Sharing the kinetic energy among the terms of the potential −0.5/√r + r⁴

In the continuum in three dimensions, H = −∇² + V(r) (ħ = 1, mass ½), with V(r) = −0.5/√r + r⁴. Bound the lowest level E for ℓ = 1, ℓ = 3 and ℓ = 5 by splitting H into two one-term problems. Errors, in brackets, are relative to the kinetic energy.

Bounds are rounded outwards (lower ones down, upper ones up), and the scaled levels ε are rounded down. Errors come from the printed numbers.

Give each term a share x of T = −∇². The lowest level of a sum is at least the sum of the lowest levels, which by scaling are 0.5^(4/3) ε/x^(1/3) for −0.5/√r and x^(2/3) ε for r⁴. Each ε is the level for coefficients of unit size. It depends on λ, where the centrifugal term is (λ² − ¼)/r². Validated node counts bound ε from below. The best shares make ⟨T⟩ equal in the pieces' own ground states. Next, λ²/r² can have its own shares y, so that a piece's kinetic part is proportional to x(−d²/dr² − 1/(4r²)) + yλ²/r², and its own λ is λ√(y/x). The best y make the pieces agree on ⟨1/r²⟩ too. Moments are uncertified, as is a piece's slack, which is its energy in the true state minus its lowest level. Errors are measured from the middle of the true level's interval.

For ℓ = 1, λ = 1.5, and the true level has 6.61332 < E < 6.61333, ⟨T⟩ ≈ 4.78 and ⟨1/r²⟩ ≈ 1.20. With ε = −0.286611 and 7.10844, equal shares give −0.143 + 4.478, or E ≥ 4.33 (48%), and ⟨T⟩ ≈ 0.0955 and 5.97. Shares 0.0266 and 0.9734 give −0.3810 + 6.9818, or E ≥ 6.600 (0.28%), with ⟨T⟩ ≈ 4.77 and 4.78, and ⟨1/r²⟩ ≈ 1.50 and 1.19. With both kinds of share:
term | x | y | own λ | ε | level | ⟨1/r²⟩ | share of slack
−0.5/√r | 0.011 | 0.0378 | 2.7806 | −0.209139 | −0.37319 | 1.20 | 98%
r⁴ | 0.989 | 0.9622 | 1.4795 | 7.03613 | 6.98444 | 1.20 | 2%
This sums to E ≥ 6.6112 (0.044%), so y removes 84% of the error. The radial function r exp(−½(r/b)²) has ⟨H⟩ ≈ 2.5/b² − 0.426152/√b + 8.75b⁴. At b = 0.72 that is 4.8225 − 0.5022 + 2.3515, so E ≤ 6.672 (1.2%). The radial function r exp(−½(r/b)^2.4) has ⟨H⟩ ≈ 3.536055/b² − 0.459207/√b + 4.26048b⁴. At b = 0.86 that is 4.78104 − 0.49518 + 2.33052, so E ≤ 6.6164 (0.064%).

For ℓ = 3, λ = 3.5, and the true level has 14.492017 < E < 14.492018, ⟨T⟩ ≈ 9.99 and ⟨1/r²⟩ ≈ 0.608. With ε = −0.184006 and 14.9234, equal shares give −0.092 + 9.401, or E ≥ 9.30 (52%), and ⟨T⟩ ≈ 0.0613 and 12.5. Shares 0.011 and 0.989 give −0.32834 + 14.81376, or E ≥ 14.4854 (0.066%), with ⟨T⟩ ≈ 9.95 and 9.99, and ⟨1/r²⟩ ≈ 0.691 and 0.607. With both kinds of share:
term | x | y | own λ | ε | level | ⟨1/r²⟩
−0.5/√r | 0.0035 | 0.0133 | 6.8228 | −0.124014 | −0.324147 | 0.608
r⁴ | 0.9965 | 0.9867 | 3.4827 | 14.8503 | 14.815629 | 0.608
This sums to E ≥ 14.49148 (0.0054%), so y removes 92% of the error. The radial function r³ exp(−½(r/b)^2.4) has ⟨H⟩ ≈ 6.8974/b² − 0.393475/√b + 10.35466b⁴. At b = 0.831 that is 9.98811 − 0.43163 + 4.93787, so E ≤ 14.4944 (0.024%).

For ℓ = 5, λ = 5.5, and the true level has 23.540701 < E < 23.540702, ⟨T⟩ ≈ 16.0 and ⟨1/r²⟩ ≈ 0.434. With ε = −0.141309 and 23.9406, equal shares give −0.07 + 15.08, or E ≥ 15.0 (53%), and ⟨T⟩ ≈ 0.0471 and 20.1. Shares 0.00632 and 0.99368 give −0.30331 + 23.83962, or E ≥ 23.5363 (0.028%), with ⟨T⟩ ≈ 16.0 and 16.0, and ⟨1/r²⟩ ≈ 0.476 and 0.434. With both kinds of share:
term | x | y | own λ | ε | level | ⟨1/r²⟩
−0.5/√r | 0.0019 | 0.00721 | 10.714 | −0.0936757 | −0.300148 | 0.434
r⁴ | 0.9981 | 0.99279 | 5.4854 | 23.8709 | 23.840654 | 0.434
This sums to E ≥ 23.54050 (0.0013%), so y removes 95% of the error. The radial function r⁵ exp(−½(r/b)^2.4) has ⟨H⟩ ≈ 10.51641/b² − 0.360292/√b + 18.3861b⁴. At b = 0.811 that is 15.98917 − 0.40008 + 7.95377, so E ≤ 23.5429 (0.014%).